Density-matrix bounds for singlet difluorocarbene (CF₂) as its C–F bonds stretch, (10e, 8o)

The model geometry, chosen for the singlet, is C2v, with these bond lengths in Å: each C–F 1.29. Angle: F1–C–F2 105°. From there C–F1 and C–F2 are set to r = 1.1, 1.29, 1.5, 1.9, 2.2, 2.6 and 3.2 Å, the pieces moving rigidly. At each point H is the Coulomb Hamiltonian of 10 electrons in the 8 natural orbitals of a ¹A₁ CASSCF/cc-pVDZ solution, with 7 inner orbitals (4 a₁, 3 b₂) kept full. This finite model is defined by its integrals in double precision, and its lower bounds say nothing about the continuum.

Orbitals at 1.29 Å (C2v labels; main atomic weights):
1 (a₁): on C; C 2s 67%, F 2p 19%
2 (b₁): π(C–F); F 2p 81%, C 2p 18%
3 (a₂): nonbonding π; F 2p 100%
4 (a₁): σ(C–F); F 2p 62%, C 2p 33%
5 (b₂): σ(C–F); F 2p 74%, C 2p 22%
6 (b₁): π*(C–F); C 2p 73%, F 2p 16%, non-valence 11%
7 (a₁): σ*(C–F); C 2p 36%, F 2p 22%, C 2s 22%, non-valence 12%
8 (b₂): σ*(C–F); C 2p 60%, F 2p 18%, non-valence 14%

E(r) is H's lowest singlet eigenvalue, in millihartree (mEh) from −236.669 hartree. The correlation energy will mean its depth below the restricted Hartree–Fock solution of H that is reached from Φ, the closed-shell determinant of these orbitals with most weight in that state. How do the lower bounds hold up along this path, and do MP2 or coupled cluster fall below them?

Energy bounds are rounded outwards (lower ones down, upper ones up), and MP2, CCSD and CCSD(T) energies towards E. The bounds' gaps, and the percentages that follow, come from the printed numbers.

⟨H⟩ is linear in the one- and two-electron density matrices (the moments), so its minimum under conditions that every state obeys is a lower bound, here certified in interval arithmetic. The minimizing moments are called the optimum. With annihilators a, occupations n = a†a and their total N, ⟨B†B⟩ ≥ 0 for any linear combination B of monomials aa (D), a†a† (Q) or a†a (G). For aaa (T1) or a†aa (T2), the three-electron terms cancel in ⟨B†B + BB†⟩ ≥ 0. The moments are spin-invariant, and obey the sum rules ⟨X(N − 10)⟩ = ⟨XS_z⟩ = 0 for X = 1 or a†a.

Full CI gives the trial state Ψ (¹A₁), which is numerically exact, so the gaps below are the lower bounds' own slack.
r | natural occupations | weight of Φ | correlation energy | E ≤
1.1 Å | 2.00 1.99 1.99 1.99 1.99 0.02 0.01 0.01 | 0.98 | 76.9 | 32.129
1.29 Å | 1.99 1.99 1.98 1.98 1.98 0.04 0.03 0.02 | 0.96 | 97.5 | −99.747
1.5 Å | 1.98 1.98 1.98 1.95 1.95 0.06 0.05 0.05 | 0.92 | 123 | −58.384
1.9 Å | 1.96 1.95 1.95 1.85 1.83 0.18 0.15 0.12 | 0.79 | 190 | 87.883
2.2 Å | 1.96 1.93 1.92 1.69 1.66 0.35 0.32 0.18 | 0.62 | 258 | 162.903
2.6 Å | 1.95 1.92 1.92 1.40 1.37 0.64 0.60 0.20 | 0.37 | 366 | 208.045
3.2 Å | 2.00 2.00 1.95 1.13 1.10 0.90 0.87 0.05 | 0.25 | 482 | 221.669

Lower bounds, with each gap as a share of the correlation energy:
r | DQ | DQG | DQG+T1 | DQG+T1+T2
1.1 Å | −175 (269%) | 26.82 (6.9%) | 29.52 (3.4%) | 31.993 (0.18%)
1.29 Å | −362 (269%) | −106.80 (7.2%) | −103.76 (4.1%) | −100.088 (0.35%)
1.5 Å | −400 (278%) | −68.18 (8.0%) | −64.39 (4.9%) | −59.010 (0.51%)
1.9 Å | −500 (309%) | 72.08 (8.3%) | 76.77 (5.8%) | 86.774 (0.58%)
2.2 Å | −565 (282%) | 144.34 (7.2%) | 148.35 (5.6%) | 161.195 (0.66%)
2.6 Å | −637 (231%) | 192.66 (4.2%) | 195.11 (3.5%) | 206.446 (0.44%)
3.2 Å | −743 (200%) | 215.02 (1.4%) | 217.14 (0.94%) | 221.532 (0.028%)
mean seconds | 0.05 | 0.09 | 0.2 | 1.4

Next is the DQG optimum, uncertified. An eigenvalue is the least value of a condition's mean square over B with coefficients of norm 1 (– if above −10⁻⁵). At 2.6 Å and 3.2 Å another singlet is so close that the optimum may resemble a mixture of states.
r | DQG gap | largest difference from Ψ's occupations | T1 eigenvalue | T2 eigenvalue | gap closed by T1
1.1 Å | 5.309 | 0.0038 | −0.0015 | −0.0027 | 51%
1.29 Å | 7.053 | 0.0078 | −0.0028 | −0.0049 | 43%
1.5 Å | 9.796 | 0.017 | −0.0064 | −0.0097 | 39%
1.9 Å | 15.803 | 0.044 | −0.019 | −0.027 | 30%
2.2 Å | 18.563 | 0.052 | −0.028 | −0.047 | 22%
2.6 Å | 15.385 | 0.072 | −0.050 | −0.082 | 16%
3.2 Å | 6.649 | 0.043 | −0.089 | −0.13 | 32%

At 1.29 Å, Ψ has the leading weights |22222000⟩ 0.958, |22211011⟩ 0.0062, |22121110⟩ 0.0054 (digits are occupations of that point's natural orbitals, in order). The DQG optimum violates T1, for example on orbitals 4, 5 [σ(C–F)] and 7 [σ*(C–F)]. For B = a₇↑a₅↑a₄↑ (braces are anticommutators), {B†, B} = n₄↑n₅↑n₇↑ + (1−n₄↑)(1−n₅↑)(1−n₇↑) = 1 − n₄↑ − n₅↑ − n₇↑ + n₄↑n₅↑ + n₄↑n₇↑ + n₅↑n₇↑ has the mean 0.0006 in Ψ, but −0.0015 in that optimum. Alone, this inequality gives E ≥ −106.65, closing 2.1% of the gap.

That optimum also violates T2, for example on orbitals 4, 5 [σ(C–F)] and 7, 8 [σ*(C–F)]. Take B₁ = a†₇↓a₈↑a₄↑ and B₂ = a†₇↓a₇↑a₅↑.
rounded mean of | Ψ | DQG
{B₁†, B₁} = n₄↑(1−n₇↓)n₈↑ + (1−n₄↑)n₇↓(1−n₈↑) = n₇↓ − n₄↑n₇↓ + n₄↑n₈↑ − n₇↓n₈↑ | 0.0078 | 0.0097
{B₂†, B₂} = n₅↑n₇↑(1−n₇↓) + (1−n₅↑)(1−n₇↑)n₇↓ | 0.0059 | 0.0023
{B₁†, B₂} = [(1−n₇↓) + n₇↓]a†₄↑a†₈↑a₇↑a₅↑ = a†₄↑a†₈↑a₇↑a₅↑ | −0.0061 | −0.0060
In the last column the cross term's size exceeds the Cauchy–Schwarz limit √(0.0097×0.0023) = 0.0047. For B = B₁ + 2B₂, ⟨B†B + BB†⟩ = 0.0097 + 4×0.0023 − 4×0.0060 = −0.0051, against 0.0070 in Ψ. Alone, this 2×2 block gives E ≥ −106.69, closing 1.6% of the gap.

At 2.2 Å, where the DQG gap is largest in mEh, Ψ has the leading weights |22222000⟩ 0.622, |22211110⟩ 0.092, |22220200⟩ 0.045. The DQG optimum violates T1, for example on orbitals 4, 5 [σ(C–F)] and 7 [σ*(C–F)]. For B = a₇↑a₅↑a₄↑, {B†, B} = n₄↑n₅↑n₇↑ + (1−n₄↑)(1−n₅↑)(1−n₇↑) = 1 − n₄↑ − n₅↑ − n₇↑ + n₄↑n₅↑ + n₄↑n₇↑ + n₅↑n₇↑ has the mean 0.004 in Ψ, but −0.012 in that optimum. Alone, this inequality gives E ≥ 144.42, closing 0.4% of the gap.

That optimum also violates T2, for example on orbitals 4, 5 [σ(C–F)] and 6, 7 [σ*(C–F)]. Take B₁ = a†₆↓a₆↑a₅↑ and B₂ = a†₆↓a₇↑a₄↑.
rounded mean of | Ψ | DQG
{B₁†, B₁} = n₅↑n₆↑(1−n₆↓) + (1−n₅↑)(1−n₆↑)n₆↓ = n₆↓ + n₅↑n₆↑ − n₅↑n₆↓ − n₆↑n₆↓ | 0.073 | 0.086
{B₂†, B₂} = n₄↑(1−n₆↓)n₇↑ + (1−n₄↑)n₆↓(1−n₇↑) | 0.044 | 0.009
{B₁†, B₂} = [(1−n₆↓) + n₆↓]a†₅↑a†₆↑a₇↑a₄↑ = a†₅↑a†₆↑a₇↑a₄↑ | 0.053 | 0.046
In the last column the cross term's size exceeds the Cauchy–Schwarz limit √(0.086×0.009) = 0.028. For B = B₁ − 2B₂, ⟨B†B + BB†⟩ = 0.086 + 4×0.009 − 4×0.046 = −0.062, against 0.037 in Ψ. Alone, this 2×2 block gives E ≥ 144.40, closing 0.3% of the gap.

At 3.2 Å, Ψ has the leading weights |22222000⟩ 0.250, |22211110⟩ 0.239, |22220200⟩ 0.180. The DQG optimum violates T1, for example on orbitals 4, 5 [σ(C–F)] and 6, 7 [σ*(C–F)]. Take B₁ = a₆↑a₄↓a₄↑ and B₂ = a₇↑a₅↑a₄↓.
rounded mean of | Ψ | DQG
{B₁†, B₁} = n₄↑n₄↓n₆↑ + (1−n₄↑)(1−n₄↓)(1−n₆↑) = 1 − n₄↑ − n₄↓ − n₆↑ + n₄↑n₄↓ + n₄↑n₆↑ + n₄↓n₆↑ | 0.356 | 0.312
{B₂†, B₂} = n₄↓n₅↑n₇↑ + (1−n₄↓)(1−n₅↑)(1−n₇↑) | 0.046 | 0.048
{B₁†, B₂} = −[n₄↓ + (1−n₄↓)]a†₄↑a†₆↑a₇↑a₅↑ = −a†₄↑a†₆↑a₇↑a₅↑ | −0.127 | −0.172
In the last column the cross term's size exceeds the Cauchy–Schwarz limit √(0.312×0.048) = 0.122. For B = B₁ + 2B₂, ⟨B†B + BB†⟩ = 0.312 + 4×0.048 − 4×0.172 = −0.184, against 0.032 in Ψ. Alone, this 2×2 block, the better of two tried, gives E ≥ 215.18, closing 2.4% of the gap.

MP2, CCSD (iterated from the CISD amplitudes) and CCSD(T) are floating-point values for the same H, on the restricted Hartree–Fock solution that Φ relaxes to. A value below a lower bound is marked with the first rung that shows it. A – means that the method was not run, the reference being too poor, or did not converge. Unmarked values lie above E.
r | HOMO–LUMO gap (hartree) | MP2 | CCSD | CCSD(T)
1.1 Å | 0.97 | 44.0 | 33.39 | 32.293
1.29 Å | 0.80 | −81.9 | −97.0 | −99.35
1.5 Å | 0.67 | −29.4 | −51.9 | −56.99
1.9 Å | 0.51 | 154.2 | 106.3 | 96.6
2.2 Å | 0.42 | 262.1 | 176.2 | 171.1
2.6 Å | 0.31 | 333.9 | 194.3 < DQG+T1 | 193.0 < DQG+T1
3.2 Å | 0.14 | 253.1 | – | –
CCSD is below this H's exact energy at 2.6 Å, by at least 206.446 − 194.3 = 12.146 mEh (3.3% of the correlation energy). CCSD(T) is below this H's exact energy at 2.6 Å, by at least 206.446 − 193.0 = 13.446 mEh (3.7% of the correlation energy).

One point's lower bound and another's upper bound enclose E(3.2 Å) − E(1.29 Å), which the trial energies put at 321.416.
conditions | at least | at most | width over that
DQG | 215.02 − (−99.747) = 314.767 | 221.669 − (−106.80) = 328.469 | 4.3%
DQG+T1 | 217.14 − (−99.747) = 316.887 | 221.669 − (−103.76) = 325.429 | 2.7%
DQG+T1+T2 | 221.532 − (−99.747) = 321.279 | 221.669 − (−100.088) = 321.757 | 0.15%
DQG proves that 1.29 Å is the lowest of these points in this orbital space, whereas DQ cannot rule out 1.1 Å, 1.5 Å, 1.9 Å, 2.2 Å, 2.6 Å or 3.2 Å.